Building a superpotential for a spiked oscillator, one function at a time

In the continuum in three dimensions, H = −∇² + V(r) (ħ = 1, mass ½), with V(r) = r² + 1/√r. Bound the lowest level E with ℓ = 0 and with ℓ = 1 by factorizing H. Errors are relative to the kinetic energy.

Bounds are rounded outwards (lower ones down, upper ones up). Errors come from the printed numbers, unless stated otherwise.

For ℓ = 0 and any φ(r), let A = d/dr − 1/r + φ. On reduced radial functions H = A†A + L, where L = V + φ′ + 2φ/r − φ², so E ≥ inf L (Barta), as A†A ≥ 0. If the solution of Au = 0 has a finite norm and energy, it gives the upper bound ⟨L⟩. Maximizing inf L is a convex problem. Of 34 candidate terms, each step adds the one that does best and can be rounded and proved in interval arithmetic, with near ties going to the shorter formula. A few of the others, picked by rank, are compared with it, using unrounded and uncertified optima. The tables give each step's bounds, L at a few radii, and the time to round and prove the lower bound. Errors are measured from the middle of the node count's interval.

1. Alone, r leaves an error of 8.6%. Using r/√(25 + r²) instead would make it 1.5 times as large, and using r/(25 + r²) instead would make it 2.0 times as large. With φ = 0.93r, L = 1/√r + 2.79 + 0.1351r² ≥ 3.89, tightest at r ≈ 1.3. Here u = r exp(−0.465r²).
2. Adding r/(1 + r²) removes 78% of the error. That gain would be 98% as large with r/√(0.04 + r²), under 1% with a constant and under 1% with 1/r. With φ = 0.994r − 0.194r/(1 + r²), L = 1/√r + 2.982 + 0.011964r² − 0.582/(1 + r²) + 0.385672r²/(1 + r²) + 0.350364r²/(1 + r²)² ≥ 3.983, tightest at r ≈ 0.95 and 2.4. Here u = r (1 + r²)^(0.097) exp(−0.497r²).
3. Adding r e^(−5r) removes 82% of the error. That gain would be 98% as large with r/(0.04 + r²), under 1% with 1/(2 + r) and under 1% with 1/r. With φ = 0.995r − 0.215r/(1 + r²) − 0.87r e^(−5r), L = 1/√r + 2.985 + 0.009975r² − 0.645/(1 + r²) + 0.42785r²/(1 + r²) + 0.383775r²/(1 + r²)² − 2.61e^(−5r) + 4.35r e^(−5r) + 1.7313r²e^(−5r) − 0.3741r²e^(−5r)/(1 + r²) − 0.7569r²e^(−10r) ≥ 4.0044, tightest at r ≈ 1.0.
4. Adding r e^(−r) removes 52% of the error. That gain would be 98% as large with r/√(1 + r²). With φ = 0.998r − 0.36r/(1 + r²) − 0.898r e^(−5r) + 0.185r e^(−r), φ′ = 0.998 + 0.36(1 + r)(r − 1)/(1 + r²)² + 0.898(5r − 1)e^(−5r) + 0.185(1 − r)e^(−r) and L ≥ 4.0069, tightest at r ≈ 0.24, 0.82 and 1.8.

A validated node count gives 4.00920404 < E < 4.00920405, with a kinetic energy near 1.38.
step | lower | error | upper | error | L(0.2) | L(0.67) | L(1.1) | L(1.7) | L(3) | time
1 | 3.89 | 8.6% | 4.0123 | 0.22% | 5.03 | 4.07 | 3.91 | 3.95 | 4.58 | 5 ms
2 | 3.983 | 1.9% | 4.00981 | 0.044% | 4.687 | 4.002 | 3.985 | 3.987 | 3.987 | 30 ms
3 | 4.0044 | 0.35% | 4.0092096 | 0.00040% | 4.0079 | 4.0141 | 4.0046 | 4.0081 | 4.0072 | 80 ms
4 | 4.0069 | 0.17% | 4.0092065 | 0.00018% | 4.0127 | 4.0083 | 4.0084 | 4.0072 | 4.0389 | 0.1 s

Refitting without one term multiplies the final unrounded error by 490 (r), 6.1 (r/(1 + r²)), 11 (r e^(−5r)) and 2.2 (r e^(−r)). At step 2 the dual optimum (uncertified), the lowest-energy distribution that these terms can't rule out, puts probabilities 0.859 and 0.141 at r ≈ 0.946 and 2.44. Its ⟨r⟩ ≈ 1.16 and ⟨V⟩ ≈ 2.58 compare with the true 1.18 and 2.63.

For ℓ = 1, L = V + φ′ + 4φ/r − φ².

1. Alone, r leaves an error of 2.3%. Using r/√(25 + r²) instead would make it 2.6 times as large, and using r/(25 + r²) instead would make it 4.2 times as large. With φ = 0.96r, L = 1/√r + 4.8 + 0.0784r² ≥ 5.791, tightest at r ≈ 1.6. Here u = r² exp(−0.48r²).
2. Adding r/(1 + r²) removes 93% of the error. That gain would be 95% as large with r e^(−r). With φ = 0.9935r − 0.1314r/(1 + r²), L = 1/√r + 4.9675 + 0.01295775r² − 0.657/(1 + r²) + 0.2610918r²/(1 + r²) + 0.24553404r²/(1 + r²)² ≥ 5.843, tightest at r ≈ 1.1 and 2.1. Here u = r² (1 + r²)^(0.0657) exp(−0.49675r²).
3. Adding r e^(−4r²) removes 51% of the error. That gain would be 76% as large with r/(0.25 + r²). With φ = 0.9945r − 0.138r/(1 + r²) − 0.093r e^(−4r²), L = 1/√r + 4.9725 + 0.01096975r² − 0.69/(1 + r²) + 0.274482r²/(1 + r²) + 0.256956r²/(1 + r²)² − 0.465e^(−4r²) + 0.928977r²e^(−4r²) − 0.025668r²e^(−4r²)/(1 + r²) − 0.008649r²e^(−8r²) ≥ 5.8451, tightest at r ≈ 1.2 and 2.4.

A validated node count gives 5.84708619 < E < 5.84708620, with a kinetic energy near 2.40.
step | lower | error | upper | error | L(0.5) | L(1) | L(1.5) | L(2.1) | L(3) | time
1 | 5.791 | 2.3% | 5.84782 | 0.031% | 6.234 | 5.878 | 5.793 | 5.836 | 6.083 | 8 ms
2 | 5.843 | 0.17% | 5.847111 | 0.0010% | 5.951 | 5.8439 | 5.8441 | 5.8431 | 5.8529 | 40 ms
3 | 5.8451 | 0.083% | 5.8470874 | 0.000050% | 5.8457 | 5.8482 | 5.8463 | 5.8459 | 5.8497 | 0.1 s

At step 2 the dual optimum (uncertified), the lowest-energy distribution that these terms can't rule out, puts probabilities 0.585 and 0.415 at r ≈ 1.12 and 2.12. Its ⟨r⟩ ≈ 1.54 and ⟨V⟩ ≈ 3.44 compare with the true 1.54 and 3.45.

These factorizations alone put the excitation energy between 1.8358 and 1.8402.